Temple and Lehmann bounds for an ion with a frozen exponential core in the p wave

In the continuum in three dimensions, H = −½∇² + V(r) in atomic units, with V(r) = −2/r − 2(1/r + 3)e^(−6r). Bound the lowest level E with ℓ = 1, using N-term polynomials in r times r² e^(−r) or in r² times r² e^(−0.175r²) as reduced radial functions. Errors are relative to the binding energy.

Bounds are rounded outwards (lower ones down, upper ones up), and Temple's parameter ρ is rounded down. Errors and the gap come from the printed numbers.

Temple's bound, E ≥ ⟨H⟩ − σ²/(ρ − ⟨H⟩) with σ² = ⟨H²⟩ − ⟨H⟩², follows from (H − E)(H − ρ) ≥ 0. It needs a ρ above ⟨H⟩ and no higher than the rest of this sector's spectrum. Interval arithmetic shows V + 1/r² ≥ −0.2288 + 0.005632/sinh²(0.32r) − 0.93829632 sech²(0.32r). That Pöschl–Teller potential, a constant plus ½[α²s(s − 1)/sinh²(αr) − α²b(b + 1) sech²(αr)] with α = 0.32, s = 1.1 and b = 3.81, adds ½[−α²(b − s − 2n)²] to that constant for n nodes. It therefore has its second level at −0.2288 + ½[−(0.32·0.71)²] ≈ −0.2546, so take ρ = −0.26. For reference, node counting gives −0.5114278 < E < −0.5114277. The tables give the N-term Ritz upper bound, that state's variance and Temple bound, and Lehmann's lower bound. Brackets give errors from the middle of the node count's interval.

For u = r² e^(−r), Hu/u = −0.5 − 2e^(−6r)/r − 6e^(−6r). ⟨e^(−6r)/r⟩ = 1/512 ≈ 0.00195313 and ⟨e^(−6r)⟩ = 1/1024 ≈ 0.000976563, so ⟨H⟩ ≈ −0.509766. The square is 0.25 + 2e^(−6r)/r + 6e^(−6r) + 4e^(−12r)/r² + 24e^(−12r)/r + 36e^(−12r), so ⟨H²⟩ ≈ 0.2500000 + 0.0039063 + 0.0058594 + 0.0038873 + 0.0049979 + 0.0021420 ≈ 0.270793 and σ² ≈ 0.010932. Temple subtracts 0.010932/0.24977 ≈ 0.04377.
With u normalized and ru added, the matrices of 1, H and H² are S ≈ [[1, 2.5], [2.5, 7.5]], H ≈ [[−0.509766, −1.25562], [−1.25562, −3.25397]] and G ≈ [[0.270793, 0.668146], [0.668146, 1.74121]]. From the unrounded entries, Ritz's equation is λ² + 0.6393066λ + 0.06575284 ≈ 0. Lehmann's bound, the best Temple bound in the span, is the root below ρ of det(G − ρH − λ(H − ρS)), here λ² + 0.2433636λ − 0.1706746 ≈ 0.
N | Ritz | its σ² | its Temple bound | Lehmann
1 | −0.5097 (0.34%) | 0.0109 | −0.554 (8.3%) | −0.554 (8.3%)
2 | −0.51050 (0.18%) | 0.0105 | −0.553 (8.1%) | −0.553 (8.1%)
3 | −0.51080 (0.12%) | 0.00906 | −0.547 (7.0%) | −0.532 (4.0%)
4 | −0.51101 (0.082%) | 0.00728 | −0.541 (5.8%) | −0.530 (3.6%)
6 | −0.51126 (0.033%) | 0.00398 | −0.528 (3.2%) | −0.5199 (1.7%)
8 | −0.511367 (0.012%) | 0.00183 | −0.5187 (1.4%) | −0.5149 (0.68%)
At N = 8 (0.1 s), the Ritz state's innermost 1% of probability carries 90% of σ², and its outermost 1% carries under 1%. The node count's ρ = −0.227 would take Lehmann's bound to −0.5130 (0.31%).

For u = r² e^(−0.175r²), Hu/u = −2/r + 0.875 − 0.06125r² − 2e^(−6r)/r − 6e^(−6r). ⟨1/r⟩ = 2√35/(15√π) ≈ 0.4450387, ⟨r²⟩ = 50/7 ≈ 7.142857, ⟨e^(−6r)/r⟩ ≈ 0.0004229649 and ⟨e^(−6r)⟩ ≈ 0.0002591578, so ⟨H⟩ ≈ −0.454978. The square is 4/r² − 3.5/r + 0.765625 + 0.245r − 0.1071875r² + 0.0037515625r⁴ + 8e^(−6r)/r² + 20.5e^(−6r)/r − 10.5e^(−6r) + 0.245r e^(−6r) + 0.735r²e^(−6r) + 4e^(−12r)/r² + 24e^(−12r)/r + 36e^(−12r), so ⟨H²⟩ ≈ 0.933333 − 1.557636 + 0.765625 + 0.623054 − 0.765625 + 0.267969 + 0.007251 + 0.008671 − 0.002721 + 0.000048 + 0.000128 + 0.000491 + 0.000722 + 0.000353 ≈ 0.281663 and σ² ≈ 0.07466. Temple subtracts 0.07466/0.1950 ≈ 0.3829.
Adding r²u gives S ≈ [[1, 7.14286], [7.14286, 71.4286]], H ≈ [[−0.454978, −3.2126], [−3.2126, −23.0615]] and G ≈ [[0.281663, 1.72823], [1.72823, 13.5467]]. From the unrounded entries, Ritz's equation is λ² + 0.473622λ + 0.00841433 ≈ 0. Lehmann's is λ² + 0.223483λ − 0.453521 ≈ 0.
N | Ritz | its σ² | its Temple bound | Lehmann
1 | −0.4549 (11%) | 0.07466 | −0.838 (64%) | −0.838 (64%)
2 | −0.455 (11%) | 0.0768 | −0.849 (66%) | −0.795 (55%)
3 | −0.4863 (4.9%) | 0.0669 | −0.782 (53%) | −0.667 (30%)
4 | −0.488 (4.6%) | 0.0704 | −0.797 (56%) | −0.656 (28%)
6 | −0.497 (2.8%) | 0.0680 | −0.784 (53%) | −0.616 (20%)
8 | −0.5019 (1.9%) | 0.0654 | −0.773 (51%) | −0.597 (17%)
At N = 8 (2.5 s), the Ritz state's innermost 1% of probability carries 78% of σ², and its outermost 1% carries 2%.

With ρ = −0.26, the tables give at best −0.5149 ≤ E ≤ −0.511367, a gap of 0.69%.